Two-orbital bosons with pair exchange on the stacked triangular lattice at filling 1

Each site of the infinite stacked triangular lattice (triangular layers directly above one another) holds any number of bosons a and b, with n = n_a + n_b. A site has 6 in-plane bonds and 2 interlayer bonds.
H = −Σ_in-plane K_ij − ½ Σ_interlayer K_ij + Σ u_i, with K_ij = a_i†a_j + b_i†b_j + h.c. and u = 45n(n − 1) − 15(a†² + b†²)(a² + b²).
Bound e, the lowest energy per site at mean density ⟨n⟩ = 1.

Bounds and percentage ranges are rounded outwards (lower ends down, upper ends up). Gaps and other percentages come from the printed numbers.

Anderson's bound writes H as a sum of overlapping cluster Hamiltonians h, each at least its lowest level. A chemical potential handles the density: replacing u by v = u − 1.5n shifts e by −1.5. Each h conserves N = Σ n, so small N can be diagonalized (levels at or near the minimum are rounded down, to certified floors). For the tail of large N, h is bounded by a sum of one-site floors, since ±K_ij ≤ n_i + n_j, and (a†² + b†²)(a² + b²) ≤ n² gives u ≥ −45n + 30n².
An in-plane bond has h = −K₁₂ + (1/7)(v₁ + v₂). On |b, b⟩, |a, b⟩, |a, a⟩, |b², 0⟩, |ab, 0⟩, |a², 0⟩ (symmetrized) it is [−3/7, 0, 0, −2, 0, 0; 0, −3/7, 0, 0, −2, 0; 0, 0, −3/7, 0, 0, −2; −2, 0, 0, 57/7, 0, −30/7; 0, −2, 0, 0, 87/7, 0; 0, 0, −2, −30/7, 0, 57/7]. For N = 0…3 the lowest levels are 0, −1.214, −1.2169, 2.309. For whole n the floor is (30/7)n² − (107/14)n ≥ 8n − 99/7 on each end, so h ≥ 8N − 198/7, which is at least 3.7142 from N = 4 on.
An interlayer bond has 1/2 times the h of an in-plane bond.
So e ≥ 1.5 + 3 × (−1.2169) − 0.6085 ≥ −2.760.

Trial states bound e from above. The best Gutzwiller product of one-site states that was found has probabilities P(0), P(1), … ≈ 0.007, 0.986, 0.007, <0.001, … with a condensate amplitude of 0.18. From its unrounded amplitudes, on-site energy 0.22471 and hopping −0.22769 give e ≤ −0.002. Products of clusters of 2 sites, holding 1/6 of the in-plane bonds, give −0.066. Those of 3 sites, holding 1/3 of the in-plane bonds, give −0.111. A pair gas starts from n = 1 everywhere, each site in its lowest state, with energy 0. Exciting a bond to the normalized first-order correction to its two sites costs Δ = 36, with matrix element τ = 0.8√5 and 0.4√5 on in-plane and interlayer bonds. Let ψ be the square root of a distribution that excites disjoint bonds with weight y² each, y = 0.048 and 0.024. As ψ ≥ 0 and no off-diagonal element of H is positive, other hops can be dropped, and a bond that is excited with probability w adds at most w(Δ − 2τ/y). The monomer–dimer recursion gives w ≥ 0.002242 and 0.0005596. With 3 and 1 bonds per site that adds at most −0.280, so e ≤ −0.280.

In the table, a cluster's bonds first have equal weights within a class, each with its share of its ends. Then each u, n and bond gets its own weight. The chemical potential is optimized for every entry. Sectors up to the listed N (lower for a row's smaller clusters) are certified one by one, on symmetric states, which hold the lowest level by Perron–Frobenius. Gaps from the reweighted bounds to −0.280 are relative to T = 0.543, the size of the retained hopping energy in the pair gas.
clusters | sites | N ≤ | states in the largest sector | e ≥ (equal) | e ≥ (reweighted) | gap | seconds
bonds | 2, 2 | 18 | 670 | −2.760 | −2.760 | 457% | 0.7
pairs of adjacent bonds of one class | 3, 3 | 7 | 416 | −1.697 | −1.586 | 241% | 0.4
triangles + interlayer bonds | 3, 2 | 7 | 152 | −1.676 | −1.671 | 256% | 0.1
two triangles on one bond + interlayer bonds | 4, 2 | 8 | 1859 | −1.453 | −1.404 | 207% | 0.5

Once averaged over the lattice's symmetries, a state has the same ⟨n⟩, ⟨u⟩ and ⟨K⟩ throughout each class, and reweighting exploits that. The optimum of the equally weighted two triangles on one bond + interlayer bonds has these uncertified averages:
part | averages | its best share of the class's u or K
α: 2 sites of degree 2 | ⟨n⟩ = 1.00, ⟨u⟩ = 1.24 | 0.17
β: 2 sites of degree 3 | ⟨n⟩ = 1.00, ⟨u⟩ = 1.52 | 0.66
4 in-plane bonds α–β | ⟨K⟩ = 0.77 | 0.69
1 in-plane bond β–β | ⟨K⟩ = 0.71 | 0.31
γ: 2 sites of degree 1 | ⟨n⟩ = 1.00, ⟨u⟩ = 2.02 | 0.17
1 interlayer bond γ–γ | ⟨K⟩ = 1.36 | 1.00
After reweighting, ⟨u⟩ = 1.53 on sites, ⟨K⟩ = 0.78 on in-plane bonds and ⟨K⟩ = 1.21 on interlayer bonds. Leaving the weights of n, of u or of the bonds unoptimized gives −1.423, −1.450 or −1.430. With all weights free, also making equivalent sites agree on every P(n) up to n = 4 gives −1.366. Thus −1.366 ≤ e ≤ −0.280, and the Gutzwiller bound is too high by 51% to 252% of T.

With the hopping scaled by s, using reweighted two triangles on one bond + interlayer bonds:
s | e ≥ | Gutzwiller e ≤
1/4 | −0.077 | 0.000
1/2 | −0.325 | 0.000
3/4 | −0.765 | 0.000
5/4 | −2.226 | −0.275
3/2 | −3.201 | −0.848
2 | −5.493 | −2.494
As e is concave in s, the true hopping energy at s = 1 is at least (−5.493 + 0.28)/1 = −5.213 and at most (−0.28 + 0.077)/0.75 < −0.270.